Ising model on the 1/5-depleted square lattice, with J₁, J₁′, J₂, J₂′, J₃′ and h

The infinite 1/5-depleted square lattice consists of the integer points (x, y) with x + 2y not divisible by 5, with metric R² = x² + y². Each site has a spin σ = ±1, and H = Σ J σᵢσⱼ − Σ h σᵢ, counting each pair once, with couplings labelled by symmetry class.

class | R² | example | pairs per site
1 | 1 | (1,0) to (2,0) | 1
1′ | 1 | (0,1) to (1,1) | 1/2
2 | 2 | (1,0) to (0,1), ends share no class-1 neighbours | 1
2′ | 2 | (1,0) to (2,1), ends share 2 class-1 neighbours | 1/2
3′ | 4 | (−1,0) to (1,0), no site at its midpoint | 1/2

Bound the ground-state energy per site, E₀, for (J₁, J₁′, J₂, J₂′, J₃′, h) = (3, 1, 1, 2, 1, 1), (5, 3, −3, 1, 5, 11), (3, −1, −1, 2, 1, 7), (3, 2, 1, 1, 1, 7), (4, 3, −2, 3, 1, 1) and (5, 3, 2, 1, −1, 10).

With spatial averages M = ⟨σ⟩ and C = ⟨σᵢσⱼ⟩, the energy per site is E = J₁C₁ + (1/2)J₁′C₁′ + J₂C₂ + (1/2)J₂′C₂′ + (1/2)J₃′C₃′ − hM. An inequality that holds in every state of a small cluster can be averaged over all the cluster's symmetry images. That makes it a linear constraint on these moments in any configuration, periodic or not. Below, a, b, c, … are the values on a cluster's sites, in order, and brackets give the classes of their pairs. Each step adds a constraint that the last optimum violates, and minimizes E again. The steps were picked from a wider search, with the final certificate known.

For (3, 1, 1, 2, 1, 1), E = −M + 3C₁ + (1/2)C₁′ + C₂ + C₂′ + (1/2)C₃′. Term by term, E ≥ −7 at the moments (M, C₁, C₁′, C₂, C₂′, C₃′) = (1, −1, −1, −1, −1, −1).
On the pair a (1,0), b (2,0) [in class 1], L₁ = ⟨(1−a)(1−b)⟩ = 1 − 2M + C₁ ≥ 0. It was −2 at the last optimum; now linear programming gives E ≥ −6 at (0, −1, −1, −1, −1, −1).
On the right triangle a (1,0), b (2,0), c (1,1) [ab, ac in class 1; bc in 2′], ⟨(a+b+c)²⟩ = 3 + 4C₁ + 2C₂′ ≥ 1, as the sum is odd, so L₂ = 1 + 2C₁ + C₂′ ≥ 0. It was −2; now E ≥ −4 at (0, −1, −1, −1, 1, −1).
On (−1,0), (1,0), (0,1) [ac, bc in 2; ab in 3′], (a+b+c)² ≥ 1 gives L₃ = 1 + 2C₂ + C₃′ ≥ 0. It was −2; now E ≥ −3 at (0, −1, −1, −1, 1, 1).
On (1,0), (0,1), (1,1) [ac in 1; bc in 1′; ab in 2], (a+b+c)² ≥ 1 gives L₄ = 1 + C₁ + C₁′ + C₂ ≥ 0. It was −2; now E ≥ −5/2 at (1/2, 0, −1, 0, −1, −1).
The certificate is E + 5/2 = (1/2)L₁ + L₂ + (1/4)L₃ + (1/2)L₄ + (1/4)(1 + C₃′), in which no term is negative. From above, a search of periodic cells suggests σ = −1 only where 2x − y ≡ 1, 4, 7, 8 mod 10 (8-site cell). Per cell 8 of 8, 2 of 4, 4 of 8, 0 of 4 and 4 of 4 pairs are antiparallel, and the moments are (0, −1, 0, 0, 1, −1), so E₀ = −5/2.
Relative to the ordering energy (a uniformly random configuration’s energy minus this one’s), 5/2, the gap went 180%, 140%, 60%, 20%, 0, and dropping one constraint reopens it to 40% (L₁), 80% (L₂), 20% (L₃) or 20% (L₄). The simpler choice of σ = −1 only where 2x − y ≡ 1, 4 mod 5 (4-site cell) has moments (0, −1, 1, −1, 1, 1), so the certificate's nonzero term is 1 + C₃′ = 2, and it lies (1/4)·2 = 1/2 above the lower bound.

For (5, 3, −3, 1, 5, 11), E = −11M + 5C₁ + (3/2)C₁′ − 3C₂ + (1/2)C₂′ + (5/2)C₃′. With L₁ to L₄, E ≥ −27/2 at (1, 1, −1, 1, −1, −1).
On (−1,0), (1,0) [in class 3′], L₅ = ⟨(1−a)(1−b)⟩ = 1 − 2M + C₃′ ≥ 0. It was −2; now E ≥ −23/2 at (0, −1, −1, 1, 1, −1).
On the sites of L₃, (a+b−c)² ≥ 1 gives L₆ = 1 − 2C₂ + C₃′ ≥ 0. It was −2; now E ≥ −9 at (1/2, 0, −1, 1/2, −1, 0).
On (0,1), (1,1) [in class 1′], L₇ = ⟨(1−a)(1−b)⟩ = 1 − 2M + C₁′ ≥ 0. It was −1; now E ≥ −81/10 at (1/5, −3/5, −3/5, 1/5, 1/5, −3/5).
On the square a (1,0), b (2,0), c (1,1), d (2,1) [ab, ac, bd, cd in 1; ad, bc in 2′], ⟨(a+b+c+d−1)²⟩ = 5 − 8M + 8C₁ + 4C₂′ ≥ 1, so L₈ = 1 − 2M + 2C₁ + C₂′ ≥ 0. It was −2/5; now E ≥ −79/10 at (1/5, −3/5, −3/5, 1/5, 3/5, −3/5).
The certificate is E + 79/10 = (17/5)L₁ + (3/5)L₄ + (7/10)L₅ + (9/5)L₆ + (9/10)L₇ + (1/2)L₈. Take σ = −1 only at (0,−2), (2,−2), (−1,−1), (3,−1), (−2,0), (1,0), (4,0), (−3,1), (0,1), (2,1), (−1,2), (3,2), (0,3), (2,3), (1,4), (0,6), with periods (5,5), (5,−5) (40-site cell). Per cell 32 of 40, 16 of 20, 16 of 40, 4 of 20 and 16 of 20 pairs are antiparallel, which matches the optimum, so E₀ = −79/10.
Relative to the ordering energy, 79/10, the gap went 71%, 46%, 14%, 2.5%, 0, and dropping one constraint reopens it to 20% (L₁), 7.6% (L₄), 4.4% (L₅), 46% (L₆), 7.6% (L₇) or 2.5% (L₈). For general couplings the multipliers are (3J₁ − J₁′ − J₂ − 4J₂′ − J₃′ + h)/5 on L₁, (2J₁ + J₁′ + J₂ − J₂′ + J₃′ − h)/5 on L₄, (4J₂ + J₂′ + 4J₃′ + h − 2J₁ − J₁′)/10 on L₅, (2J₁ + J₁′ − 4J₂ − J₂′ + J₃′ − h)/10 on L₆, (3J₁′ + 2J₂′ + 2h − 4J₁ − 2J₂ − 2J₃′)/10 on L₇ and J₂′/2 on L₈. Varying J₃′ alone, the proof holds for 13/4 ≤ J₃′ ≤ 19/2. Below 13/4 the structure is beaten by σ = −1 only where x + y ≡ 0 mod 2 (8-site cell), with moments (0, −1, −1, 1, 1, 1). Above 19/2 it is beaten by σ = −1 only where 2x − y ≡ 1, 4, 7, 8 mod 10 (8-site cell), with moments (0, −1, 0, 0, 1, −1).

For (3, −1, −1, 2, 1, 7), E = −7M + 3C₁ − (1/2)C₁′ − C₂ + C₂′ + (1/2)C₃′. With L₁ to L₈, E ≥ −6 at (1, 1, 1, 1, −1, 1).
On (1,0), (2,1) [in class 2′], L₉ = ⟨(1−a)(1−b)⟩ = 1 − 2M + C₂′ ≥ 0. It was −2; now E ≥ −9/2 at (1/2, 0, 1, 1, 0, 1).
On the sites of L₄, (a−b+c)² ≥ 1 gives L₁₀ = 1 + C₁ − C₁′ − C₂ ≥ 0. It was −1; now E ≥ −17/4 at (1/2, 0, 1/2, 1/2, 0, 0).
The certificate is E + 17/4 = (9/4)L₁ + (1/4)L₅ + (1/4)L₆ + (1/8)L₈ + (7/8)L₉ + (1/2)L₁₀. Take σ = −1 only at (−1,0), (0,1), (1,1), (2,2), with periods (4,−2), (2,4) (16-site cell). Per cell 8 of 16, 2 of 8, 4 of 16, 4 of 8 and 4 of 8 pairs are antiparallel, which matches the optimum, so E₀ = −17/4.
Relative to the ordering energy, 17/4, the gap went 41%, 5.9%, 0, and dropping one constraint reopens it to 41% (L₁), 5.9% (L₅), 5.9% (L₆), 2.0% (L₈), 41% (L₉) or 5.9% (L₁₀). As C₁′ = 1/2 + (1/2)L₁ − (1/2)L₅ + (1/2)L₆ + (1/4)L₈ − (1/4)L₉ − L₁₀, any configuration within ε of E₀ has 1/2 − 2ε ≤ C₁′ ≤ 1/2 + 2ε.

For (3, 2, 1, 1, 1, 7), E = −7M + 3C₁ + C₁′ + C₂ + (1/2)C₂′ + (1/2)C₃′. With L₁ to L₁₀, E ≥ −4 at (1/2, 0, 0, −1, 0, 1).
On the square a (0,−1), b (−1,0), c (1,0), d (0,1) [ab, ac, bd, cd in 2; ad, bc in 3′], ⟨(a+b+c+d−1)²⟩ = 5 − 8M + 8C₂ + 4C₃′ ≥ 1, so L₁₁ = 1 − 2M + 2C₂ + C₃′ ≥ 0. It was −1; now E ≥ −15/4 at (1/4, −1/2, −1/2, 0, 1/2, −1/2).
The certificate is E + 15/4 = (7/4)L₁ + (1/4)L₄ + (1/8)L₅ + (3/4)L₇ + (1/2)L₈ + (3/8)L₁₁. Take σ = −1 only where 2x − y ≡ 1, 4, 8 mod 10 (8-site cell). Per cell 6 of 8, 3 of 4, 4 of 8, 1 of 4 and 3 of 4 pairs are antiparallel, which matches the optimum, so E₀ = −15/4.
Relative to the ordering energy, 15/4, the gap went 6.7%, 0, and dropping one constraint reopens it to 33% (L₁), 6.7% (L₄), 0.74% (L₅), 20% (L₇), 6.7% (L₈) or 6.7% (L₁₁). For general couplings the multipliers are (2J₁ − J₁′ − 3J₂′ − J₃′ + h)/4 on L₁, (2J₁ + J₁′ − J₂′ + J₃′ − h)/4 on L₄, (2J₁ + J₁′ − 4J₂ − J₂′ + 5J₃′ − h)/8 on L₅, (J₁′ + J₂′ + h − 2J₁ − J₃′)/4 on L₇, J₂′/2 on L₈ and (4J₂ + J₂′ + h − 2J₁ − J₁′ − J₃′)/8 on L₁₁. Varying h alone, the proof holds for 4 ≤ h ≤ 8. Below 4 the structure is beaten by σ = −1 only where 2x − y ≡ 1, 4, 7, 8 mod 10 (8-site cell), with moments (0, −1, 0, 0, 1, −1). Above 8 it is beaten by σ = −1 only where 2x − y ≡ 1 mod 5 (4-site cell), with moments (1/2, 0, 0, 0, 0, 0).

For (4, 3, −2, 3, 1, 1), E = −M + 4C₁ + (3/2)C₁′ − 2C₂ + (3/2)C₂′ + (1/2)C₃′. With L₁ to L₁₁, E ≥ −11/2 at (0, −1, −1, 1, 1, 1).
The certificate is E + 11/2 = L₂ + (1/2)L₆ + (1/2)L₈ + (1 + C₁) + (3/2)(1 + C₁′) + (1 − C₂). Take σ = −1 only where x + y ≡ 0 mod 2 (8-site cell). Per cell 8 of 8, 4 of 4, 0 of 8, 0 of 4 and 0 of 4 pairs are antiparallel, which matches the optimum, so E₀ = −11/2.
Relative to the ordering energy, 11/2, dropping one constraint reopens the gap to 36% (L₂) or 18% (L₆). Dropping just L₈ costs nothing. The simpler choice of σ = −1 only where 2x − y ≡ 1, 2 mod 5 (4-site cell) has moments (0, 0, −1, 0, −1, −1), so the certificate's nonzero terms are 1 + C₁ = 1 and 1 − C₂ = 1, and it lies 1 + 1 = 2 above the lower bound.

For (5, 3, 2, 1, −1, 10), E = −10M + 5C₁ + (3/2)C₁′ + 2C₂ + (1/2)C₂′ − (1/2)C₃′. With L₁ to L₁₁, E ≥ −69/10 at (2/5, −1/5, −1/5, −3/5, 1/5, 1).
On (1,0), (0,1) [in class 2], L₁₂ = ⟨(1−a)(1−b)⟩ = 1 − 2M + C₂ ≥ 0. It was −2/5; now E ≥ −13/2 at (1/3, −1/3, −1/3, −1/3, 1/3, 1).
On a (0,−1), b (1,−1), c (1,0), d (2,0), e (0,1), f (1,1), add these lines, whose means follow the arrows:
  −(a + b + c + d) → −4M
  ab + cd → 2C₁
  bc + ef → 2C₁′
  ac + bd → 2C₂
  −df → −C₂′
  −ae → −C₃′
Over 2⁶ states the least sum is −4, so L₁₃ = 4 − 4M + 2C₁ + 2C₁′ + 2C₂ − C₂′ − C₃′ ≥ 0. It was −2/3; now E ≥ −37/6 at (1/3, −1/3, −1/3, −1/3, 1/3, 1/3).
The certificate is E + 37/6 = (11/6)L₁ + (1/6)L₄ + (1/3)L₇ + L₈ + (5/6)L₁₂ + (1/2)L₁₃. Take σ = −1 only where 2x − y ≡ 1, 4, 8, 12 mod 15 (12-site cell). Per cell 8 of 12, 4 of 6, 8 of 12, 2 of 6 and 2 of 6 pairs are antiparallel, which matches the optimum, so E₀ = −37/6.
Relative to the ordering energy, 37/6, the gap went 12%, 5.4%, 0, and dropping one constraint reopens it to 16% (L₁), 5.4% (L₇), 11% (L₈), 5.4% (L₁₂) or 5.4% (L₁₃). Dropping just L₄ costs nothing. As C₂ = −1/3 − (1/3)L₁ + (1/3)L₄ − (1/3)L₇ + (2/3)L₁₂, any configuration within ε of E₀ has −1/3 − ε ≤ C₂ ≤ −1/3 + 2ε.

The searches whose results were kept took 0.5 s.